Choosing N-representability conditions beyond P, Q and G: 6 electrons in 6 orbitals of the anion [CH2-]N=N

The anion CH₃N₂⁻ (SMILES [CH2-]N=N, with its heavy atoms numbered from the left). Bond lengths in Å: C–N2, N2–N3 1.29; C–H4 1.09; C–H5 1.11. We keep 6 electrons in 6 localized RHF/def2-SVP orbitals, and freeze the other 18. Filled in the mean field: 1 = σ(C–H4), 2 = σ(C–H5), 3 = π(C–N2). Empty: 4 = π*(C–N2–N3), 5 = σ*(C–H5), 6 = σ*(C–H4).

H = Σ h_pq E_pq + ½ Σ (pq|rs)(E_pq E_rs − δ_qr E_ps), where E_pq = a_p†a_q + b_p†b_q, and a and b annihilate up and down electrons. Our bounds are for this finite model, defined by these rounded integrals, with h_pq = h_qp, (pq|rs) = (qp|rs) = (rs|pq) and all others zero. Repulsion integrals under 10 were replaced by their mean field. All energies are in millihartree.
h11 = −2672, h22 = −2637, h33 = −2183, h44 = −1514, h55 = −1840, h66 = −1839, h12 = −129, h15 = −54, h16 = −321, h25 = −325, h26 = −55, h34 = −353, h56 = −22
(11|11) = 690, (11|22) = 381, (11|33) = 403, (11|44) = 326, (11|55) = 408, (11|66) = 635, (22|22) = 679, (22|33) = 396, (22|44) = 326, (22|55) = 625, (22|66) = 405, (33|33) = 473, (33|44) = 435, (33|55) = 411, (33|66) = 414, (44|44) = 516, (44|55) = 345, (44|66) = 340, (55|55) = 629, (55|66) = 434, (66|66) = 638
(12|12) = 12, (13|13) = 25, (14|14) = 14, (15|15) = 20, (16|16) = 151, (23|23) = 24, (24|24) = 14, (25|25) = 149, (26|26) = 20, (34|34) = 113, (35|35) = 17, (36|36) = 17, (45|45) = 12, (46|46) = 11, (56|56) = 25
(11|12) = 14, (11|25) = 92, (11|26) = 34, (11|34) = 91, (22|12) = 16, (22|15) = 33, (22|16) = 91, (22|34) = 91, (33|16) = 84, (33|25) = 85, (33|34) = 25, (33|56) = −21, (44|16) = 67, (44|25) = 66, (44|34) = −71, (44|56) = −22, (55|12) = 12, (55|15) = 24, (55|16) = 104, (55|25) = 14, (55|34) = 88, (66|12) = 10, (66|16) = 13, (66|25) = 104, (66|26) = 25, (66|34) = 91
(12|15) = 12, (12|16) = 14, (12|25) = 12, (12|26) = 12, (12|34) = 11, (12|56) = 11, (13|14) = 18, (13|23) = 12, (13|24) = 10, (13|36) = 17, (13|46) = 14, (14|36) = 13, (14|46) = 11, (15|26) = 10, (15|56) = 17, (16|25) = 40, (16|34) = 30, (16|56) = −12, (23|24) = 18, (23|35) = 17, (23|45) = 14, (24|35) = 13, (24|45) = 11, (25|34) = 30, (25|56) = −12, (26|56) = 18, (35|45) = 13, (36|46) = 13

How cheaply can we bound the energy E of the lowest singlet to within 1.5? The variational 2-RDM (two-electron reduced density matrix) lower bound, or bootstrap, is a semidefinite program. Its unknowns are the one- and two-body moments (expectation values), and it minimizes ⟨H⟩ under conditions that the true state meets. The moments that it finds, the minimizer, need not be those of any state. They can be taken real, and averaged over spin rotations and the changes of orbitals' signs that leave H unchanged. We start with the sum rules ⟨N⟩ = 6, ⟨E_pq N⟩ = 6⟨E_pq⟩ and ⟨S²⟩ = 0, and with ⟨O†O⟩ ≥ 0 for every O that removes two electrons (the P condition), adds two (Q) or moves one (G). At each step we try further conditions, going on to larger ones, up to a limit, if none gains much. We shortlist them by their results, and from that list keep the cheapest that meets the target, or else the cheapest that gains at least half as much as the best.

For orbital 1, say, n1 = E11, m1 = 2 − n1, S1 is its spin, and z1, s1 and d1 project on zero, single and double occupation. A configuration lists the number of electrons in each orbital. The upper bound comes from a truncated configuration-interaction (CI) trial state, here CI with a fixed number of electrons in each group of orbitals (2 in {1,6}, 2 in {2,5}, 2 in {3,4}), at −8590.86. Its main configurations, with their weights rounded down, are 222000 96.1%, 220200 1.8%, 202020 0.69%, 022002 0.68%, 221100 0.16%, 211110 0.13%. We build several such states with the help of full CI, which is affordable here, and pick one with a small error. Full CI also guides the search, by showing how much is left to gain. Numbers are computed in floating point unless they are called proved. Proved bounds are rounded outwards. Unproved energies and gains can be off by 1 in their last digit, as we round them so that they add up. Working uses the printed numbers, an expectation value given without working uses the unrounded moments, and a 0 may be a small number rounded.

Step 1. P, Q and G give −8594.93, which leaves a gap of 4.07. We show a few of the moments, rounded, in units of 10⁻⁴. We mostly pick ones that differ a lot from the trial state's, or that a test below depends on.
moment | meaning | trial state | minimizer
m1m3 | holes in σ(C–H4) times holes in π(C–N2) | 20 | 62
m2m3 | holes in σ(C–H5) times holes in π(C–N2) | 21 | 64
m3n4 | holes in π(C–N2) times electrons in π*(C–N2–N3) | 795 | 868
m3n6 | holes in π(C–N2) times electrons in σ*(C–H4) | 20 | 69
n4n6 | electrons in π*(C–N2–N3) times electrons in σ*(C–H4) | 20 | 64
E52² | a pair from σ(C–H5) to σ*(C–H5) | −1691 | −1808
E61² | a pair from σ(C–H4) to σ*(C–H4) | −1673 | −1791
Against the trial state, the minimizer changes the terms of H that move no electrons by +4.4. Among the others, it saves most on moving a pair from σ(C–H4) to σ*(C–H4) (−1.8), then a pair from σ(C–H5) to σ*(C–H5) (−1.7), then a pair from π(C–N2) to π*(C–N2–N3) (−1.3).
With K = n4 + n5 + n6 electrons excited, ⟨K(K − 1)⟩/⟨K⟩ would be 1 for double excitations alone. It is 1.02 in the trial state and 1.34 in the minimizer, whose excitations come in larger bunches.

Erdahl's T1 condition is ⟨O†O + OO†⟩ ≥ 0 for any sum O of products of three annihilators. The three-body terms cancel. T2 is like T1, but for products of a creator followed by two annihilators. The negative eigenvalues of the whole T1 matrix, over spin orbitals, add up to −502 in those units, with most weight on products of the orbitals 136 (8%), 345 (8%), 346 (8%) and 245 (8%). Those of T2 add up to −2536, led by 3†34 (4%), 4†34 (4%), 3†25 (3%) and 4†16 (3%).

To find the numbered tests, we scan thousands of simple inequalities at the minimizer, and pick a few that it breaks, favouring short ones with a large estimated gain. For contrast, we sometimes add one that it meets.

(1) This tests the amplitude for moving two electrons from σ(C–H4) and π*(C–N2–N3) to π(C–N2) and σ*(C–H4) with the T2 operators u = E13a4, v = E64a3 and w = E64a4, writing (u,v) for ⟨u†v + vu†⟩.
(u,u) = ⟨m3 − ½ m1m3 + ½ m1n4 − ½ m3n4 − 2 S1·S3⟩ = 447 − ½(62) + ½(58) − ½(868) − 2(−2) = 15
(v,v) = ⟨n4 − ½ m3n4 + ½ m3n6 − ½ n4n6 − 2 S4·S6⟩ = 446 − ½(868) + ½(69) − ½(64) − 2(−4) = 22.5
(w,w) = ⟨½ n6 + d4 − ½ n4n6⟩ = ½(182) + 210 − ½(64) = 269
(u,v) = ⟨−½ E63E31 − ½ E41E64⟩ = −½(−6) − ½(6) = 0
(u,w) = ⟨½ E31E64⟩ = ½(−200) = −100
(v,w) = ⟨½ E43n4 − ½ E43n6 − ½ E63E46⟩ = ½(89) − ½(−11) − ½(1) = 49.5
For O = 2u − v + w, (O,O) = 4(15) + 22.5 + 269 − 4(0) + 4(−100) − 2(49.5) = −147.5, which is impossible. The trial state gives 44. Mixing in 147.5/191.5 ≈ 77% of the trial state would repair it, so alone it can close at most that much of the gap.

Braces limit O to some orbitals. Three sets in braces give the orbitals for each of O's three factors. Doublet or quartet limits O to that spin. Occupation probabilities are only the diagonal of a density matrix: each pattern of up and down electrons on the orbitals gets a nonnegative probability.
A condition's cost is its number of Lagrange multipliers: one for an equation or inequality, and r(r + 1)/2 for each spin block with r rows, which makes 2034 for P, Q and G. Its least eigenvalue is that of its matrix at the current minimizer, in the moments' units, with a row for each distinct product of operators. Its gain is the rise in the bound when we add it and solve again. Higher moments are chosen to make the least eigenvalue as large as possible, even where kept conditions share them.
To search for good orbitals for a type of condition, we estimate the gains of many choices, solve with up to three of the most promising, and list the best. Other candidates may just take the orbitals of a numbered test. In all we solve with 14 conditions, and list 6.
condition | cost | least eigenvalue | gain
(1) alone | 1 | – | 0.24
occupation probabilities of {1,3,6} | 36 | −0.08 | 0.00
T1 on {1,5,6} | 37 | −5.8 | 0.22
quartet T1 on {1,2,4,5,6} | 55 | −3.8 | 0.07
T2 on {1,2,5,6}†{3,4}{3,4} | 146 | −22 | 0.88
T1 on {1,3}{1,4,6}{3,4,6} | 181 | −17 | 0.94
We keep T2 on {1,2,5,6}†{3,4}{3,4}, and the gap falls to 3.19.

Step 2.
moment | meaning | trial state | minimizer
d6 | σ*(C–H4) doubly occupied | 71 | 82
m3n5 | holes in π(C–N2) times electrons in σ*(C–H5) | 21 | 56
m3n6 | holes in π(C–N2) times electrons in σ*(C–H4) | 20 | 58
E52² | a pair from σ(C–H5) to σ*(C–H5) | −1691 | −1764
E65² | a pair from σ*(C–H5) to σ*(C–H4) | 0 | 56
⟨K(K − 1)⟩/⟨K⟩ is 1.25, against 1.02 in the trial state.

The negative eigenvalues of T1 add up to −365, led by 136 (11%), 245 (10%), 235 (7%) and 146 (7%). Those of T2 add up to −1751, led by 4†16 (4%), 3†25 (4%), 6†16 (3%) and 5†25 (3%).

(2) This tests the amplitude for moving two electrons from σ(C–H4) and σ*(C–H5) to σ(C–H5) and σ*(C–H4) with the T2 operators u = E65a2, v = E12a2 and w = E56a2.
(u,u) = ⟨n5 − ½ m2n5 + ½ m2n6 − ½ n5n6 − 2 S5·S6⟩ = 184 − ½(346) + ½(39) − ½(43) − 2(3) = 3
(v,v) = ⟨½ m1 + z2 − ½ m1m2⟩ = ½(178) + 82 − ½(41) = 150.5
(w,w) = ⟨n6 + ½ m2n5 − ½ m2n6 − ½ n5n6 − 2 S5·S6⟩ = 180 + ½(346) − ½(39) − ½(43) − 2(3) = 306
(u,v) = ⟨½ E21E65⟩ = ½(−112) = −56
(u,w) = ⟨E65²⟩ = 56
(v,w) = ⟨½ E12E65⟩ = ½(−12) = −6
For O = 5u + 2v − w, (O,O) = 25(3) + 4(150.5) + 306 + 20(−56) − 10(56) − 4(−6) = −673, which is impossible. The trial state gives 406.

(3) W = 3 S4·S6 + 2 S1·S6 vanishes unless σ*(C–H4) has an unpaired electron. If only orbital 4 has one too, W ≥ −9/4, and if only 1 has, W ≥ −3/2. If both have, W is 5/4 in the quartet and −5/4 ± ½√7 in the doublets. So, rounding down, W ≥ −(21/8) s6.
⟨(21/8) s6 + 3 S4·S6 + 2 S1·S6⟩ = (21/8)(15) + 3(−12) + 2(−7) ≈ −10.6, which is impossible. The trial state gives 17.5.

We can ask that a few orbitals have a positive reduced density matrix, with only the electron numbers and spins that the other orbitals can complete. Its higher moments are new unknowns, shared with any other condition on those orbitals. A density matrix has a row for each allowed state.
We solve with 18 conditions, and list 9.
condition | cost | least eigenvalue | gain
(2) with any coefficients | 6 | −23 | 0.29
density matrix of {4,6} | 15 | −0.13 | 0.00
occupation probabilities of {2,4,5} | 36 | −0.18 | 0.02
T1 on {1,3,6} | 37 | −4.4 | 0.10
T2 on {1,6}†{2,5}{2,5} | 39 | −8.8 | 0.19
density matrix of {1,4,6} | 105 | −0.46 | 0.25
T2 on {1,5,6}†{2}{2,5,6} | 141 | −12 | 0.36
T1 on {1,3}{1,4,6}{3,4,6} | 181 | −10 | 0.43
T1 on {1,6}{1,3,4}{3,4,6} | 181 | −12 | 0.45
We keep (2) with any coefficients, and the gap falls to 2.90.

Step 3. The unit is now 10⁻⁵.
moment | meaning | trial state | minimizer
d6 | σ*(C–H4) doubly occupied | 706 | 798
m1m2 | holes in σ(C–H4) times holes in σ(C–H5) | 131 | 560
m2n6 | holes in σ(C–H5) times electrons in σ*(C–H4) | 131 | 522
S2·S6 | spin correlation of σ(C–H5) and σ*(C–H4) | 25 | 68
E52² | a pair from σ(C–H5) to σ*(C–H5) | −16915 | −17481
⟨K(K − 1)⟩/⟨K⟩ is 1.27, against 1.02 in the trial state.

The negative eigenvalues of T1 add up to −3633, led by 136 (13%), 245 (11%), 256 (8%) and 134 (8%). Those of T2 add up to −16668, led by 4†16 (4%), 3†25 (3%), 1†25 (3%) and 6†34 (3%).

(4) The spin of σ(C–H5) can couple to σ*(C–H4) only while that holds one electron, and S2·S6 is −¾ in a singlet and ¼ in a triplet. So S2·S6 ≤ ¼ s6.
⟨¼ s6 − S2·S6⟩ = ¼(165) − 68 = −26.75, which is impossible. The trial state gives 34.

We solve with 20 conditions, and list 10.
condition | cost | least eigenvalue | gain
density matrix of {2,6} | 15 | −17 | 0.02
(4) for every choice of orbitals | 30 | – | 0.01
T1 on {1,4,6} | 37 | −33 | 0.06
quartet T1 on {1,2,3,5,6} | 55 | −52 | 0.17
density matrix of {1,4,6} | 105 | −4.4 | 0.17
T1 on {2,5}{2,3,4}{3,4,5} | 181 | −98 | 0.33
T1 on {1,6}{1,3,4}{3,4,6} | 181 | −119 | 0.31
T1 on {2,3,4,5} | 220 | −114 | 0.34
quartet T2 on {1,3,4,5,6}†{1,4,6}{3,4,6} | 465 | −120 | 0.50
T1 on {4,5}{2,3,5}{1,2,3,4} | 480 | −123 | 0.39
We keep T1 on {2,5}{2,3,4}{3,4,5}, and the gap falls to 2.57.

Step 4.
moment | meaning | trial state | minimizer
d6 | σ*(C–H4) doubly occupied | 706 | 807
m1m2 | holes in σ(C–H4) times holes in σ(C–H5) | 131 | 478
m2n6 | holes in σ(C–H5) times electrons in σ*(C–H4) | 131 | 489
S4·S6 | spin correlation of π*(C–N2–N3) and σ*(C–H4) | −93 | −109
E61² | a pair from σ(C–H4) to σ*(C–H4) | −16728 | −17299
Against the trial state, the minimizer changes the terms of H that move no electrons by +3.16. Among the others, it saves most on moving a pair from σ(C–H4) to σ*(C–H4) (−0.86), then two electrons from σ(C–H5) and π(C–N2) to π*(C–N2–N3) and σ*(C–H5) (−0.84), then a pair from π(C–N2) to σ*(C–H4) (−0.58).
⟨K(K − 1)⟩/⟨K⟩ is 1.20, against 1.02 in the trial state.

The negative eigenvalues of T1 add up to −3059, led by 136 (9%), 256 (8%), 146 (8%) and 134 (7%). Those of T2 add up to −12750, led by 3†16 (5%), 4†16 (5%), 6†34 (4%) and 6†16 (4%).

(5) The spin of σ*(C–H4) can't pair fully with σ(C–H4), π*(C–N2–N3) and σ*(C–H5) at once. They have spin j ≤ 3/2, and its product with a spin ½ is at least −(j + 1)/2. So S6·(S1 + S4 + S5) ≥ −(5/4) s6.
⟨(5/4) s6 + S1·S6 + S4·S6 + S5·S6⟩ = (5/4)(154) + (−89) + (−109) + (−18) = −23.5, which is impossible. The trial state gives 74. So alone it can close at most 23.5/97.5 ≈ 24% of the gap.

T2′ extends T2 by letting each of its two squares add its own single annihilators, on any of the same orbitals, to O.
We solve with 21 conditions, and list 10.
condition | cost | least eigenvalue | gain
(5) alone | 1 | – | 0.01
density matrix of {1,2,6} | 105 | −5.9 | 0.17
quartet T1 | 210 | −46 | 0.07
quartet T2 on {1,3,4,5,6}†{1,4,6}{3,4,6} | 465 | −119 | 0.45
T1 on {1,6}{1,3,4}{2,3,4,6} | 480 | −116 | 0.28
T2 on {1,3,4,6}†{1,6}{3,6} | 484 | −70 | 0.29
T2′ on {1,2,6} | 606 | −74 | 0.14
T1 on {1,2,3,5,6} | 875 | −98 | 0.83
T2′ on {1,3,4,6}†{1,6}{1,4,6} | 898 | −83 | 0.36
T1 on {1,6}{1,3,4,5}{2,3,4,5,6} | 1264 | −136 | 0.96
We keep T1 on {1,2,3,5,6}, and the gap falls to 1.74.

Step 5. The unit is now 10⁻⁴.
moment | meaning | trial state | minimizer
m1n4 | holes in σ(C–H4) times electrons in π*(C–N2–N3) | 20 | 41
m3n6 | holes in π(C–N2) times electrons in σ*(C–H4) | 20 | 47
n4n6 | electrons in π*(C–N2–N3) times electrons in σ*(C–H4) | 20 | 37
E63² | a pair from π(C–N2) to σ*(C–H4) | 0 | −349
E64² | a pair from π*(C–N2–N3) to σ*(C–H4) | 0 | 71

The negative eigenvalues of T1 add up to −120, led by 346 (12%), 134 (11%), 146 (10%) and 136 (8%). Those of T2 add up to −670, led by 4†34 (5%), 3†34 (4%), 3†16 (4%) and 1†34 (4%).

(6) This tests the amplitude for moving two electrons from σ(C–H4) and π*(C–N2–N3) to π(C–N2) and σ*(C–H4) with the T2 operators u = E46a1, v = E41a6, w = E31a1 and x = E64a1.
(u,u) = ⟨n6 + ½ m1n4 − ½ m1n6 − ½ n4n6 − 2 S4·S6⟩ = 36
(v,v) = ⟨n6 + ½ m1n4 − ½ m1n6 − ½ n4n6 − 2 S1·S4⟩ = 8
(w,w) = ⟨½ m3 + z1 − ½ m1m3⟩ = 271
(x,x) = ⟨n4 − ½ m1n4 + ½ m1n6 − ½ n4n6 − 2 S4·S6⟩ = 561
(u,v) = ⟨−½ n6 − ¼ m1n4 + ¼ m1n6 + ¼ n4n6 + S1·S4 − S1·S6 + S4·S6⟩ = −4
(u,w) = ⟨½ E31E64⟩ = −91
(u,x) = ⟨E64²⟩ = 71
(v,w) = ⟨−½ E31E64 − ½ E61E34⟩ = 28
(v,x) = ⟨−½ E64²⟩ = −36
(w,x) = ⟨½ E13E64⟩ = −5
For O = 7u − 5v + 3w − x, (O,O) = 49(36) + 25(8) + 9(271) + 561 − 70(−4) + 42(−91) − 14(71) − 30(28) + 10(−36) − 6(−5) = −742, which is impossible. The trial state gives 837.

(7) An odd number of electrons in σ*(C–H4) leaves a net spin. With Y = n6 − 1 and T = 2 S1 + S6, Y + 2Tz is odd, so its square is at least 1, and averaging over rotations gives 3Y² + 4T² ≥ 3.
⟨Y²⟩ = ⟨1 − n6 + 2 d6⟩ = 10000 − 174 + 2(78) = 9982
⟨T²⟩ = ⟨3 s1 + ¾ s6 + 4 S1·S6⟩ = 3(17) + ¾(18) + 4(−9) = 28.5
⟨3Y² + 4T² − 3⟩ = 3(9982) + 4(28.5) − 30000 = 60, so it holds. The trial state gives 154.

We solve with 12 conditions, and list 7.
condition | cost | least eigenvalue | gain
density matrix of {1,6} | 15 | 0.66 | 0.00
T2 on {3,4,6}†{1}{1,4,6} | 141 | −5.3 | 0.12
T2 on {1,6}†{1,6}{3,4} | 172 | −8.3 | 0.19
quartet T1 | 210 | −1.2 | 0.01
density matrix of {1,3,4,6} | 860 | −0.36 | 0.35
T1 on {1,3,4,5,6} | 875 | −8.2 | 0.30
T1 on {1,3,5}{1,5,6}{2,3,4,6} | 1217 | −6.1 | 0.24
We keep the density matrix of {1,3,4,6}, and the gap falls to 1.39.

These five additions cost 2068, and meet the target. Leaving out each addition in turn would lose 0.01, 0.00, 0.21, 0.61 and 0.35. So T2 on {1,2,5,6}†{3,4}{3,4}, the costliest that the target can spare, could now be dropped, which would save 146 and leave a gap of 1.40. For comparison, P, Q and G would leave 1.18 with all of T1 at a cost of 2695, or 0.86 with all of T2′ at a cost of 30201.

For the conditions that we kept, the Lagrange multipliers write H as a constant plus terms with nonnegative expectation values (a sum-of-squares certificate, too long to print). Rounding them and the trial state, checking in exact arithmetic and rounding the result outwards proves −8592.25 ≤ E ≤ −8590.85.
Evaluating the certificate in the trial state shows where the remaining gap is, rounded so as to add up: 0.19 in P, 0.14 in Q, 0.31 in G, 0.02 in T2 on {1,2,5,6}†{3,4}{3,4}, 0.04 in T1 on {2,5}{2,3,4}{3,4,5}, 0.56 in T1 on {1,2,3,5,6} and 0.13 in the density matrix of {1,3,4,6}. The other condition has under 0.01. Full CI gives −8591.68, so 0.82 of the gap is the trial state's own error.